Bounds on the spin states of a ligand-bridged chain of three spin-1/2 ions, with a hole

The cluster has five orbitals and six electrons, with model parameters in eV:
- ions A, B and C: orbital d₁ at ε = −5; U = 8
- ligands L and M: orbital p at ε = −4; U = 4
Each atom has Σ εᵢnᵢ + U Σ nᵢ↑nᵢ↓. The hopping −t Σσ (c†ᵢσ cⱼσ + h.c.) has t = 1 for A(d₁)–L(p), B(d₁)–L(p), B(d₁)–M(p) and C(d₁)–M(p).

E(S) is this finite model's lowest energy with total spin S, measured from −23 eV, the rounded minimum without hopping. Which spin is lowest, and how much of the Hilbert space does a proof need?

Bounds are rounded outwards (lower ones down, upper ones up, after a tiny safety margin that can shift even round values). Differences and percentages come from the printed numbers.

Write n(s) for an atom with n electrons and spin s. The atomic multiplets used below are
- A, B and C: 0(0) at 0; 1(1/2) at −5; 2(0) at −2
- L and M: 0(0) at 0; 1(1/2) at −4; 2(0) at −4

Sort the states of spin S into classes by the multiplet on each atom, merging classes that differ by a symmetry of the bond pattern. If a state's parts have lengths xₖ, then ⟨H⟩ ≥ Σ fₖxₖ² − 2Σ τₖₗxₖxₗ, where fₖ is class k's atomic energy and τₖₗ, for l < k, is the norm of the hopping between two classes. So this comparison matrix's lowest eigenvalue bounds E(S) from below. The matrix has 25 classes for S = 0, 19 classes for S = 1 and three classes for S = 2, of which the table lists the main ones.

class | A L B M C | f | τ to earlier rows, S = 0 | τ to earlier rows, S = 1 | τ to earlier rows, S = 2 | x² at the bound, S = 0 | true weight
1 | 1(1/2) 2(0) 1(1/2) 1(1/2) 1(1/2) | 0 | – | – | – | 0.680 | 0.701
2 | 1(1/2) 1(1/2) 2(0) 1(1/2) 1(1/2) | 3 | 1.41 to 1 | 1.41 to 1 | 1.41 to 1 | 0.084 | 0.090
3 | 2(0) 1(1/2) 1(1/2) 1(1/2) 1(1/2) | 3 | 1.00 to 1 | 1.00 to 1 | 1.00 to 1 | 0.067 | 0.065
4 | 1(1/2) 2(0) 0(0) 2(0) 1(1/2) | 5 | 2.00 to 1 | 2.00 to 1 | no such state | 0.060 | 0.053
5 | 1(1/2) 2(0) 1(1/2) 2(0) 0(0) | 5 | 1.41 to 1 | 1.41 to 1 | no such state | 0.034 | 0.028
6 | 1(1/2) 2(0) 2(0) 0(0) 1(1/2) | 7 | 1.41 to 1 | 1.41 to 1 | no such state | 0.018 | 0.016
7 | 2(0) 0(0) 1(1/2) 2(0) 1(1/2) | 7 | 1.41 to 1 | 1.41 to 1 | no such state | 0.023 | 0.018
8 | 1(1/2) 1(1/2) 2(0) 2(0) 0(0) | 8 | 2.00 to 2, 1.00 to 5 | 1.41 to 2, 1.00 to 5 | no such state | 0.006 | 0.006
9 | 2(0) 1(1/2) 0(0) 2(0) 1(1/2) | 8 | 1.41 to 3, 1.41 to 4, 1.00 to 7 | 1.41 to 3, 1.41 to 4, 1.00 to 7 | no such state | 0.008 | 0.006
10 | 2(0) 1(1/2) 1(1/2) 2(0) 0(0) | 8 | 1.41 to 3, 1.00 to 5 | 1.41 to 3, 1.00 to 5 | no such state | 0.003 | 0.003
11 | 2(0) 2(0) 0(0) 1(1/2) 1(1/2) | 8 | 1.41 to 3 | 1.41 to 3 | no such state | 0.002 | 0.001
12 | 2(0) 0(0) 2(0) 1(1/2) 1(1/2) | 10 | 2.00 to 2, 1.41 to 3, 1.00 to 7 | 1.41 to 2, 1.41 to 3, 1.00 to 7 | no such state | 0.009 | 0.008
13 | 2(0) 1(1/2) 1(1/2) 0(0) 2(0) | 10 | 1.41 to 3, 1.00 to 7 | 1.41 to 3, 1.00 to 7 | no such state | 0.002 | 0.002
14 | 2(0) 1(1/2) 2(0) 0(0) 1(1/2) | 10 | 1.41 to 3, 1.00 to 6 | 1.41 to 3, 1.00 to 6 | no such state | 0.002 | 0.001
the rest | … | … | … | … | … | 0.002 | 0.002

With their entries unrounded, the whole matrices' lowest eigenvalues are at least −2.215, −2.155 and −0.792. Next, keep all states below a cut in f. Alone they give an upper bound. Keeping their coupling to the rest, whose own block is replaced by floors from its comparison matrix, gives a lower bound. For S = 0 the cuts keep 4, 13, 31 and 49 of 50 states. The last row is a verified diagonalization, and the others took 0.3 s in all.

method | E(0) | E(1) | E(2)
classes by charge alone | ≥ −2.215 | ≥ −2.155 | ≥ −0.792
classes by multiplet | ≥ −2.215 | ≥ −2.155 | ≥ −0.792
cut at 1 eV | [−2.215, 0.001] | [−2.155, 0.001] | [−0.792, 0.001]
cut at 6 eV | [−1.993, −1.416] | [−1.871, −1.407] | [−0.792, −0.791]
cut at 10 eV | [−1.928, −1.801] | [−1.827, −1.766] | [−0.792, −0.791]
cut at 16 eV | [−1.914, −1.910] | [−1.827, −1.826] | [−0.792, −0.791]
all states | [−1.9140, −1.9139] | [−1.8269, −1.8268] | [−0.7913, −0.7912]

For S = 0 the multiplet bound misses the last row's upper end by 0.3011 eV, or 16% of |E(0)|, which measures the gain from hopping. Making the true state's couplings between classes all negative changes nothing, so the slack comes from its parts not attaining the norms and floors. The ground state is a singlet, and the triplet is 87.0 to 87.2 meV higher. Given its upper bound, the rows down to the cut at 6 eV already exclude the other spins shown.

With every hopping scaled, the bound by multiplet and a numerical eigenvector give these brackets.

factor | E(0) | E(1) | E(2) | width/|E(0)|
0.25 | [−0.170, −0.144] | [−0.170, −0.142] | [−0.06125, −0.06124] | 18%
0.5 | [−0.644, −0.549] | [−0.637, −0.536] | [−0.23206, −0.23205] | 17%
1.5 | [−4.272, −3.751] | [−4.097, −3.492] | [−1.50001, −1.49999] | 14%
2 | [−6.592, −5.874] | [−6.252, −5.353] | [−2.27492, −2.27491] | 12%